Do 3dδ and 4dσ cross in CB¹⁰⁺?

An electron in ℝ³ has H = −½Δ − 6/r_A − 5/r_B in atomic units, with A and B fixed R apart. In ξ = (r_A+r_B)/R and η = (r_B−r_A)/R, the level 3dδ has axial angular momentum m = 2, no node in ξ and no node in η, and 4dσ has m = 0, one node in ξ and 2 nodes in η (the names are those of the united atom). Are their energies E(R) ever equal?

Bounds are rounded outwards (lower ones down, upper ones up). The column "apart by at least" and the percentage come from the printed bounds.

3dδ starts from charge 11's 3d as −121/18 + (484/189)R². At large R, 3dδ becomes A's n = 3 parabolic state with n₁ = 0, n₂ = 0, at −2. There it is about −2 − 5/R + 5/R³ − 425/(32R⁴).
4dσ starts from charge 11's 4d as −121/32 − (121/112)R². 2sσ, 3pσ and 4dσ never cross, so at large R they end at −9/2 (n = 2 on A), −25/8 (n = 2 on B) and −2 (n = 3 on A), 4dσ with parabolic numbers n₁ = 1, n₂ = 1. There it is about −2 − 5/R + 5/R³ − 1075/(64R⁴).
These series put 3dδ lower at small R and 4dσ lower at large R.

With E = −2p²/R², 2r_Ar_B(H−E) is the sum of X = −∂(ξ²−1)∂ + m²/(ξ²−1) + p²(ξ²−1) − 11Rξ on ξ > 1 and Y = −∂(1−η²)∂ + m²/(1−η²) + p²(1−η²) − Rη on |η| < 1. 3dδ pairs X's lowest eigenvalue α with Y's lowest β, and 4dσ the second with the third. As α + β grows with p and vanishes at the level, a level is above a trial energy exactly when its α + β > 0 there. On Laguerre and Legendre series, X and Y are diagonal plus a sum of squares. Dropping the squares beyond a cut gives exact floors under α and β, and zeroing the coefficients beyond it gives ceilings.
At R = 2 and p = 2.93, 3dδ has α ≤ −13.16 and β ≤ 13.03, so α + β ≤ −0.13; 4dσ has α ≥ −10.77 and β ≥ 10.87, so α + β ≥ 0.1. So 3dδ < −2(2.93/2)² < 4dσ.
At R = 3 and p = 4.05, 3dδ has α ≥ −18.52 and β ≥ 18.69, so α + β ≥ 0.17; 4dσ has α ≤ −16.19 and β ≤ 16.04, so α + β ≤ −0.15. So 4dσ < −2(4.05/3)² < 3dδ.
Hence they cross between 2 and 3. At 3, cuts at N Laguerre and L Legendre terms give:
N | L | 4dσ | 3dδ | apart by at least | time
3 | 4 | [−3.92, −3.52] | [−3.92, −3.62] | overlap | 30 ms
3 | 6 | [−3.745, −3.655] | [−3.627, −3.625] | 0.028 | 20 ms
3 | 8 | [−3.6708, −3.6615] | [−3.6253, −3.6252] | 0.0362 | 10 ms
4 | 8 | [−3.6647, −3.6635] | [−3.6253, −3.6252] | 0.0382 | 10 ms

Bisecting [2, 3], with cuts that enclose each level to 1/30 of their difference before rounding:
R | 3dδ | 4dσ | lower | N, L (each the larger of the two levels')
2.5 | [−3.928, −3.926] | [−3.951, −3.950] | 4dσ | 4, 8
2.2 | [−4.1504, −4.1501] | [−4.1410, −4.1408] | 3dδ | 4, 8
2.4 | [−3.998, −3.997] | [−4.013, −4.012] | 4dσ | 4, 8
2.3 | [−4.0719, −4.0718] | [−4.0765, −4.0763] | 4dσ | 4, 9
2.25 | [−4.1106, −4.1105] | [−4.1086, −4.1085] | 3dδ | 4, 9
2.28 | [−4.0872, −4.0871] | [−4.0893, −4.0892] | 4dσ | 4, 9
2.26 | [−4.10270, −4.10269] | [−4.10212, −4.10210] | 3dδ | 4, 9
2.27 | [−4.09493, −4.09491] | [−4.09568, −4.09566] | 4dσ | 4, 9
2.265 | [−4.098801, −4.098799] | [−4.098890, −4.098887] | 4dσ | 4, 10
A crossing lies in [2.26, 2.265], a range of 0.22%. The product RE falls as R grows, by the virial theorem, so the energy there is between 2.265×(−4.0988)/2.26 ≥ −4.108 and 2.26×(−4.1026)/2.265 ≤ −4.093, using long cuts for 3dδ's floor at 2.265 and its ceiling at 2.26.

There, uncertified, 3dδ has kinetic energy 2.34, ⟨ξ⟩ = 1.59 and ⟨η⟩ = 0.21 in its eigenfunctions of X and Y, and 4dσ has 2.64, 1.53 and 0.14, so the slopes differ by 0.30/2.26 ≈ 0.13.

Since RE falls, on a stretch [x, y] the difference 3dδ − 4dσ is at least (y × 3dδ's floor at y − x × 4dσ's ceiling at x)/y:
on [5.9925, 6], (5.9925×2.8242 − 6×2.8201)/6 ≥ 0.000569;
on [5.9849, 5.9925], (5.9849×2.8252 − 5.9925×2.8211)/5.9925 ≥ 0.000516;
on [5.9773, 5.9849], (5.9773×2.8263 − 5.9849×2.8221)/5.9849 ≥ 0.000610;
on [5.9697, 5.9773], (5.9697×2.8273 − 5.9773×2.8232)/5.9773 ≥ 0.000505;
on [5.962, 5.9697], (5.962×2.8284 − 5.9697×2.8242)/5.9697 ≥ 0.000551;
on [5.9543, 5.962], (5.9543×2.8295 − 5.962×2.8252)/5.962 ≥ 0.000645;
on [5.9465, 5.9543], (5.9465×2.8305 − 5.9543×2.8263)/5.9543 ≥ 0.000492;
on [3, 3.017], (3×3.663 − 3.017×3.617)/3.017 ≥ 0.0253.
With 164 more such stretches, not shown, that excludes a crossing from 3 to 6.